Two electrons in a prolate quantum dot

Two electrons in a trap with frequencies 1.8, 1.8 and 1 have the relative Hamiltonian H = p² + ¼[3.24(x² + y²) + z²] + λ/r on ℝ³, in oscillator units, with λ = 6. E₁ ≤ E₂ ≤ … are its triplet levels that are even in z, with angular momentum 3 about that axis.

Bounds, including ρ, are rounded outwards (lower ones down, upper ones up). Gaps come from the printed numbers.

At λ = 0, the levels (i + ½) + 1.8(j + 1), with i even and j = 3, 5, …, begin with 7.7 at (0, 3), 9.7 at (2, 3), 11.3 at (0, 5), 11.7 at (4, 3), 13.3 at (2, 5), 13.7 at (6, 3) and 14.9 at (0, 7). The tangent 6/r ≥ 9/2.6 − 3r²/2.6³ takes 0.682749 off each squared trap frequency, leaving modes 0.5633 and 1.5991. So E₁ ≥ 10.139 from 3.4615 + 0.5 × 0.5633 + 4 × 1.5991 and E₂ ≥ 11.266 from 3.4615 + 2.5 × 0.5633 + 4 × 1.5991.

Trial functions are rᵏ Y(l, m = 3) exp(−0.325r²), with θ the angle from the z axis and |l| ≤ k ≤ D. H sends rᵏ to [l(l + 1) − k(k + 1)]rᵏ⁻² + λrᵏ⁻¹ + (1.3k + 1.95)rᵏ + (0.3875 − 0.56 cos²θ)rᵏ⁺², and between l = 3, 5 and 7, cos²θ has diagonal 1/9, 41/117, 93/221 and couplings √(16/891) and √(72/1859).

Levels rise with λ, and if Eₙ₊₁ ≥ ρ, a state with mean η < ρ and variance σ² proves Eₙ ≥ η − σ²/(ρ − η). So start from E₇ ≥ 14.9, and raise λ while the Ritz value of E₆ (D = 28) stays under that.
λ | Ritz values just below η | η − σ²/(ρ − η) | from here on
4 | 11.11, 12.92, 13.02, 14.61 | 14.8354 − (1.5×10⁻⁸)/(14.9 − 14.8354) | E₆ ≥ 14.835
4.6 | 9.77, 11.31, 13.10, 13.26 | 14.8006 − (3.5×10⁻¹⁰)/(14.835 − 14.8006) | E₅ ≥ 14.8
6 | 10.36, 11.79, 13.53 | 13.8173 − (2.4×10⁻¹¹)/(14.8 − 13.8173) | E₄ ≥ 13.817

At λ = 6, take ρ = 13.817. On the lowest three Ritz vectors, each negative eigenvalue μ of H − ρ against (H − ρ)² gives one of Lehmann's lower bounds ρ + 1/μ, from E₃ down. E₁'s gap is relative to its Coulomb shift 2.66.
D | functions | E₃ | E₂ | E₁ | σ² for E₁ | gap | time
6 | 6 | [11.55, 13.85] | [10.34, 12.31] | ≤ 10.389 | 0.084 | – | 8 ms
8 | 12 | [11.87, 13.78] | [10.39, 11.89] | [10.22, 10.37] | 0.015 | 5.6% | 10 ms
12 | 30 | [12.91, 13.56] | [11.7817, 11.7899] | [10.364081, 10.364129] | 0.00013 | 0.0018% | 20 ms
16 | 56 | [13.514, 13.527] | [11.788699, 11.788738] | [10.36411661, 10.36411676] | 4.8×10⁻⁷ | 5.6×10⁻⁶% | 40 ms
24 | 132 | [13.52594871, 13.52594903] | [11.788732393, 11.788732394] | [10.364116727, 10.364116728] | 1.9×10⁻¹² | 3.8×10⁻⁸% | 80 ms
For E₁ alone, ρ = 11.266 would have served too. E₁'s trial state has weights 0.9015, 0.0908, 0.0073, 0.0004 in l = 3, 5, 7, 9, and under 0.0001 in each other l.